A random-field ferromagnet on the diamond lattice, repeating every 24 sites

The infinite diamond lattice has sites (0,0,0), (1,1,1), repeated with periods (2,2,0), (2,0,2) and (0,2,2), with metric R² = x² + y² + z². Spins σ = ±1 have H = −Σ J σσ′ − Σ η σ, with bonds on the pairs at R² = 3. The couplings have periods (6,6,0), (4,0,4) and (0,4,4). A cell's sites are a (0,0,0), b (2,2,0), c (4,4,0), d (1,1,1), e (3,3,1), f (5,5,1), g (2,0,2), h (0,2,2), i (4,2,2), j (2,4,2), k (6,4,2), l (4,6,2), m (3,1,3), n (1,3,3), o (5,3,3), p (3,5,3), q (7,5,3), r (5,7,3), s (2,2,4), t (4,4,4), u (6,6,4), v (3,3,5), w (5,5,5), x (7,7,5). Two letters name a bond, which may cross into the next cell. Unless listed, J = 1 and η = 0.

Sample 1: η = −1 on e, o, q, v; η = −2 on s, x; η = 2 on w; η = −3 on g; η = 3 on j; η = −4 on m.
Sample 2: η = −1 on w; η = −2 on i, j; η = 2 on a, p; η = −3 on e, s, x; η = −4 on v; η = 4 on k, l, r.
Sample 3: η = 1 on k; η = 2 on a, l, m, o; η = −3 on b, f; η = 3 on c; η = −4 on w; η = 4 on u.
Sample 4: η = −1 on m; η = 1 on k, t; η = −2 on l, n; η = 2 on c, d, u; η = −3 on o; η = 3 on i, v; η = −4 on a, h, s; η = 4 on x.

Bound each sample's ground-state energy per cell, E₀, over all configurations of the infinite lattice.

Per cell, E = −S + 2W, where S is the sum of the strengths |J| and |η|, and W is that sum over the broken (positive) terms. A path of bonds between opposite fields, written [a…b], must break a bond or an end's field. If such paths are weighted so that those through each term add to at most its strength, their total weight is at most W. Those tried here repeat no letter and have at most 6 terms.

Sample 1 has S = 68. Its shortest candidate has 3 terms ([ej]), and the best weights give W ≥ 1. Breaking ej in every cell would pay for it, but gives [eiw] no break. Allowing up to 4, 5 terms (10, 38 candidates) gives 4, 5.
The certificate puts weight 1 on [ej], [jns], [quw], [vtw], [jplx]. So E₀ ≥ −68 + 2·5 = −58.
Setting σ = −1 on the whole cell breaks j, w (a single letter is a field), so W = 5 and E₀ = −58. The shortest paths proved 20% of W.

Sample 2 has S = 82. Its shortest candidates have 3 terms ([jp], [kx], [lx]), and the best weights give W ≥ 3. Breaking jp, kx, lx in every cell would pay for these, but gives [ans] no break. Allowing up to 4, 5, 6 terms (22, 85, 235 candidates) gives 11, 12, 14.
The certificate puts weight 1 on [jp], [kx], [lx], [ams], [iok], [ptv], [rux], [adhv], [ebpl], [ecfk], [jnhr], [kquw], [lfans], [rcqgv]. So E₀ ≥ −82 + 2·14 = −54.
Setting σ = +1 only on k, l, r breaks cr, fk, fl, hr, ko, kq, kx, lp, lx, ru, a, p, so W = 14 and E₀ = −54. The shortest paths proved 21% of W. A ground state can break terms with spare strength only at zero density, and here these are bd, bo, dg, ei, ej, gm, im, iw, jw, lr, ot, sv, sx, tw, e, i, l, r, s, v.

Sample 3 has S = 74. Its shortest candidates have 3 terms ([af], [bo], [cf], [fk], [fl], [uw]), and the best weights give W ≥ 5. Breaking bo, uw, f in every cell would pay for these, but gives [adb] no break. Allowing up to 4, 5 terms (15, 47 candidates) gives 9, 10.
The certificate puts weight 1 on [bo], [cf], [fl], [fk], [uw], [bpl], [bec], [miw], [otw], [anjw]. So E₀ ≥ −74 + 2·10 = −54.
Setting σ = +1 on the whole cell breaks b, f, w, so W = 10 and E₀ = −54. The shortest paths proved 50% of W.

Sample 4 has S = 86. Its shortest candidates have 3 terms ([ad], [dh], [hv], [im], [io], [ko], [lx], [ot], [sv], [sx]), and the best weights give W ≥ 10. Breaking ad, dh, hv, im, io, ko, lx, ot, sv, sx in every cell would pay for these, but gives [afc] no break. Allowing up to 4, 5 terms (40, 118 candidates) gives 14, 15.
The certificate puts weight 1 on [ad], [dh], [hv], [io], [im], [ko], [lx], [ot], [sv], [sx], [afc], [crh], [lru], [amgv], [iwjn]. So E₀ ≥ −86 + 2·15 = −56.
Setting σ = −1 only on a, h, m, n, s breaks ad, af, dh, gm, hr, hv, im, jn, sv, sx, l, o, so W = 15 and E₀ = −56. The shortest paths proved 67% of W.

All this took 0.1 s, with the cell's paths already listed.